32 + 7 + 2 unequal charges on the sphere S³ with the Coulomb repulsion 1/r

41 classical particles lie on the unit sphere in ℝ⁴: 32 of kind A with charge q = 1, 7 of kind B with charge q = 2 and 2 of kind C with charge q = 6. A pair at chord distance r has the energy qq′ times 1/r. Enclose the lowest total energy E₀.

Bounds are rounded outwards (lower ones down, upper ones up). Unless stated otherwise, gaps come from the printed bounds, and shares of the gap are rounded so that they add up.

With t = x·y = 1 − r²/2, two unit charges have f(t) = 1/(2 − 2t)^(1/2). The zonal polynomials of S³ are P₁ = t, P₂ = (4t² − 1)/3, P₃ = 2t³ − t, P₄ = (16t⁴ − 12t² + 1)/5, … By the addition theorem, Σ_ij z_i z_j P_k(t_ij) ≥ 0 for any weights z.

First take z = q. Then any h = Σ c_k P_k ≤ f with c₁, c₂, … ≥ 0 gives E₀ ≥ [3364c₀ − 132h(1)]/2, as Σq = 58 and Σq² = 132. That is the Delsarte–Yudin problem for M = 841/33 ≈ 25.485 equal particles. If their low multipoles vanished, a particle's partners would have Σ t^j = M⟨t^j⟩ − 1, with the uniform average ⟨t^j⟩, that is −1, 5.3712, −1, 2.1856, −1, 0.991, … The best h of degree m touches f at the nodes t of their Gauss or Radau rule, with weights w, and proves 66 Σ w f. The table uses the unrounded t and w.
m | t (w) | f(t) | lower bound
1 | −0.041 (24.48) | 0.6931 | 1120
2 | −1 (4.69), 0.186 (19.8) | 0.5000, 0.7838 | 1178.8
3 | −0.541 (11.39), 0.394 (13.09) | 0.5696, 0.9087 | 1213.4
4 | −1 (1.49), −0.359 (12.37), 0.464 (10.63) | 0.5000, 0.6065, 0.9657 | 1221.6
5 | −0.795 (4.01), −0.222 (11.07), 0.494 (9.4) | 0.5278, 0.6397, 0.9941 | 1223.9

A single h touches f at the same t for all pairs, whatever their charges. Instead give pairs of the kinds a and b their own h_ab = c_ab + Σ G_k[a, b] P_k ≤ f. If the matrices G_k are positive semidefinite, each multipole term T_k = ½ Σ_ij q_i q_j G_k[a_i, a_j] P_k(t_ij) is nonnegative, and E is a constant plus Σ_pairs qq′(f − h_ab) + Σ T_k. A certificate of degree 3, checked in interval arithmetic, is
h_AA = 0.78862 + 0.5059 P₁ + 0.3027 P₂ + 0.1664 P₃
h_AB = 0.78794 + 0.4927 P₁ + 0.2864 P₂ + 0.1423 P₃
h_AC = 0.78 + 0.448 P₁ + 0.2282 P₂ + 0.0846 P₃
h_BB = 0.78649 + 0.48 P₁ + 0.2711 P₂ + 0.1219 P₃
h_BC = 0.77702 + 0.4364 P₁ + 0.2159 P₂ + 0.0724 P₃
h_CC = 0.7644 + 0.3968 P₁ + 0.1721 P₂ + 0.0431 P₃
The G_k pass an exact positivity test, with determinants 1.7×10⁻⁹, 2.3×10⁻⁹, 2.6×10⁻⁹. The constant is qq′c_ab for each pair, less ½q² Σ_k G_k[a, a] for each particle:
E₀ ≥ 496 × 0.78862 + 448 × 0.78794 + 384 × 0.78 + 84 × 0.78649 + 168 × 0.77702 + 36 × 0.7644 − 16 × 0.975 − 14 × 0.873 − 36 × 0.612 = 1217.94156.

Semidefinite programs give the best certificates. The middle columns are the dual optimum's nearest shell with at least 0.05 partners, as t (partners), and are uncertified.
degree | A around A | A around B | A around C | B around B | B around C | C around C | lower bound | seconds
1 | 0.004 (31) | −0.014 (32) | −0.088 (32) | −0.032 (6) | −0.107 (7) | −0.188 (1) | 1121 | 0.06
2 | 0.253 (25.6) | 0.226 (25.72) | 0.11 (23.8) | 0.198 (4.19) | 0.078 (6.76) | −0.058 (1) | 1180.8 | 0.1
3 | 0.493 (16.4) | 0.45 (14.24) | 0.262 (20.93) | 0.406 (4.61) | 0.213 (4.34) | 0.003 (0.11) | 1217.98 | 0.1
5 | 0.657 (9.65) | 0.583 (7.59) | 0.342 (18.05) | 0.508 (4.83) | 0.264 (2.13) | −0.008 (0.91) | 1234.66 | 0.2
8 | 0.693 (7.04) | 0.612 (9.14) | 0.404 (12.88) | 0.518 (2.25) | 0.293 (2.88) | 0.055 (0.83) | 1237.306 | 0.4
13 | 0.695 (7.06) | 0.611 (8.34) | 0.401 (13.76) | 0.524 (2.45) | 0.295 (3.66) | −0.566 (0.79) | 1237.342 | 0.7
22 | 0.695 (7.06) | 0.611 (8.34) | 0.401 (13.76) | 0.524 (2.45) | 0.295 (3.66) | −0.566 (0.79) | 1237.342 | 1.3

The best of 800 numerical descents has its nearest pairs in these ranges (up to four in a row).
pairs | t (partners) | energy of all such pairs
A around A | 0.77 to −0.96 (31) | 395.7310
A around B | 0.67 to 0.38 (9.86), 0.26 to −0.9 (21.71), −0.96 to −1 (0.43) | 355.5782
A around C | 0.45 to 0.32 (13), 0.05 (0.5), −0.05 to −0.45 (13), −0.63 to −0.84 (5) | 283.7995
B around B | 0.58 to 0.47 (2.29), −0.01 to −0.1 (2), −0.17 to −0.21 (0.57), −0.29 (0.29) | 66.5632
B around C | 0.3 to 0.28 (2), −0.25 to −0.39 (3), −0.73 (0.5), −0.79 to −0.84 (1.5) | 109.7070
C around C | 0.08 (1) | 26.5444
So 1237.342 ≤ E₀ ≤ 1237.924. Relative to the correlation energy (the 133.8 saved over random positions), the gap is 10% with a single h of degree 5, and with matrices 87% at degree 1, 43% at 2, 15% at 3, 2.4% at 5, 0.46% at 8, 0.43% at 13 and 0.43% at 22.

From unrounded values, the last gap comes from f − h on AA pairs (27%), f − h on AB pairs (15%), T₈ (12%), T₇ (11%) and other terms, each no larger (35% in all). In the degree-22 certificate, the top eigenvectors of G₁, G₂, …, times the charges, weight a C 5, 3.79, 2.32, 0.77, −0.61, −1.6, −1.84 times as much as an A, against the charge ratio 6.